Band minimum with Rashba spin–orbit coupling and a Zeeman term, in an oblique lattice with plane group p1

A spin-½ particle in the infinite plane has H = p² + 0.8 p₁σy − 0.8 p₂σx + 0.05 σz + V, where p₁ and p₂ are the components of −i∇ along ∇x and across it (on the side of ∇y), and

V = 0.6 C₁ + 0.4 C₂ − 0.2 C₃
C₁ = sin x
C₂ = cos y
C₃ = cos(x + y)

The coordinates are the phases bᵢ·r of the cell's reciprocal basis, so ∇² = ∂x² + 0.5∂x∂y + 1.5∂y², with energies in units of ħ²b₁²/2m. Reciprocal vectors G = (h, j) have integer entries, and |G|² = h² + 0.5hj + 1.5j². Bound its least energy E₁ over all Bloch vectors. Γ is the point k = 0.

Bounds are rounded outwards (lower ones down, upper ones up), and squared distances are rounded up. Percentages come from the printed numbers.

Term by term V ≥ −(0.6×1 + 0.4×1 + 0.2×1) = −1.2, and subdividing the cell proves V ≥ v = −1.08. First bound E₀, the least energy of p² + V, whose eigenfunction is positive and so fully symmetric.

function | t = p² | mean square
f₁ = 1 | 0 | 1
f₂ = sin x | 1 | 1/2
f₃ = cos y | 1.5 | 1/2
f₄ = sin y | 1.5 | 1/2
f₅ = sin(x − y) | 2 | 1/2
f₆ = cos(x + y) | 3 | 1/2
f₇ = sin(x + y) | 3 | 1/2
f₈ = cos 2x | 4 | 1/2
f₉ = sin(2x + y) | 6.5 | 1/2

C₁f₁ = f₂
C₂f₁ = f₃
C₃f₁ = f₆
Vf₁ = 0.6 f₂ + 0.4 f₃ − 0.2 f₆
C₁f₂ = (1/2) f₁ − (1/2) f₈
C₂f₂ = (1/2) f₅ + (1/2) f₇
C₃f₂ = −(1/2) f₄ + (1/2) f₉
Vf₂ = 0.3 f₁ + 0.1 f₄ + 0.2 f₅ + 0.2 f₇ − 0.3 f₈ − 0.1 f₉

Orthogonal to f₁ and f₂, p² + V ≥ t + v ≥ 1 − 1.08 = −0.08. So E = −0.277 is a lower bound if the Schur complement of p² + V − E on f₁ and f₂ is nonnegative. Each other function lowers that by at most the product of its couplings over t + v − E, which leaves [[a, b], [b, c]], with
a = 0.277 − 0.08/0.697 − 0.02/2.197 ≥ 0.1531
c = 0.6385 − 0.005/0.697 − 0.02/1.197 − 0.02/2.197 − 0.045/3.197 − 0.005/5.697 ≥ 0.5905
b = 0.3
As a > 0 and ac ≥ b², E₀ ≥ −0.277. From above, f₁ + u f₂ has energy (0.6 u + 0.5 u²)/(1 + 0.5 u²), and u = −0.52 gives E₀ ≤ −0.155. More functions give −0.2182 ≤ E₀ ≤ −0.2181.

Without V the least energy is min [p² − √(0.64 p² + 0.0025)] = −1049/6400, so E₁ ≥ −1.244. Multiplying the minimizing spinor plane wave by that eigenfunction gives E₁ ≤ E₀ − 1049/6400 ≤ −0.382. Completing squares, H = (p₁ + 0.4σy)² + (p₂ − 0.4σx)² − 0.32 + 0.05σz + V. A gauge field, even a matrix one, can't bring the kinetic energy below that of the spinor's modulus, so this diamagnetic inequality gives E₁ ≥ E₀ − 0.32 − 0.05 ≥ −0.589. Or give a share s of p² to the spin terms and the rest to V, and add the two parts' least energies. These rows include the best of s = 0.1, 0.2, …, 0.9:

s | spin part ≥ | lattice part ≥ | E₁ ≥
0.3 | −0.535 | −0.290 | −0.825
0.5 | −0.322 | −0.366 | −0.688
0.7 | −0.232 | −0.488 | −0.720

The zone is a polygon with corners (14/23, −10/23), (9/23, 10/23), (9/23, −13/23), (−9/23, 13/23), (−9/23, −10/23) and (−14/23, 10/23). Keep 78 spinor waves, and use H ≥ p² − 0.8 |p| − 1.13 on the rest, with |p| ≥ |G| − max |k|, in a Schur complement at energy 0.6, to get a lower matrix. Cut the domain into cells, and let μ be the lower matrix's least eigenvalue at k, which is at most the lowest band there. For any point c, μ − |k − c|² is concave in k, so its least value at the corners bounds the whole cell. With rounded entries, eight triangles give E₁ ≥ −0.707:

corners | μ there | c | squared distance to c | least difference
(0, 0), (−9/23, −10/23), (−14/23, 10/23) | −0.385, −0.435, −0.434 | (−0.5, 0) | 0.250, 0.272, 0.272 | −0.707
(0, 0), (−9/23, 13/23), (−14/23, 10/23) | −0.385, −0.435, −0.434 | (−0.28, 0.29) | 0.164, 0.111, 0.116 | −0.550
(5/46, 3/46), (−9/23, 13/23), (0, 0) | −0.404, −0.435, −0.385 | (−0.16, 0.33) | 0.142, 0.110, 0.163 | −0.548
(5/46, 3/46), (9/23, 10/23), (−9/23, 13/23) | −0.404, −0.434, −0.435 | (0, 0.42) | 0.182, 0.157, 0.157 | −0.592
(14/23, −10/23), (−9/23, −10/23), (0, 0) | −0.435, −0.435, −0.385 | (0.11, −0.43) | 0.248, 0.253, 0.266 | −0.688
(14/23, −10/23), (5/46, 3/46), (0, 0) | −0.435, −0.404, −0.385 | (0.37, −0.2) | 0.112, 0.140, 0.160 | −0.547
(14/23, −10/23), (9/23, −13/23), (−9/23, −10/23) | −0.435, −0.434, −0.435 | (0.11, −0.43) | 0.248, 0.088, 0.253 | −0.688
(14/23, −10/23), (9/23, 10/23), (5/46, 3/46) | −0.435, −0.434, −0.404 | (0.5, 0) | 0.272, 0.272, 0.147 | −0.707

Ritz's value at about (0.532, −0.259), found by the bisection below, gives E₁ ≤ −0.461764. The slack is the distance to the best upper bound, as a share of E₀ − E₁ ≈ 0.244. Now bisect the worst cell repeatedly, each half keeping its parent's bound if that is better. Here the corner values and distances aren't rounded.

method | E₁ ≥ | slack | time
diamagnetic | −0.589 | 52% | –
sharing, s = 0.5 | −0.688 | 93% | –
four triangles | −0.956 | 203% | 19 ms
eight triangles | −0.706 | 100% | 51 ms
30 triangles | −0.499 | 15% | 0.2 s
120 triangles | −0.46270 | 0.38% | 0.9 s
500 triangles | −0.461768 | 0.0016% | 3.9 s

So −0.461768 ≤ E₁ ≤ −0.461764. At Γ the band is at least −0.385, so the minimum isn't there. The spin terms gain between 1.48 and 1.49 times what they do without V. At other couplings:

spin–orbit terms times | E₀ − E₁ | without V | a near-best k
0.5 | [0.076, 0.077] | 0.056 | (0.03, −0.11)
1 | [0.243, 0.244] | 0.164 | (0.53, −0.26)
1.5 | [0.516, 0.517] | 0.362 | (0.56, −0.42)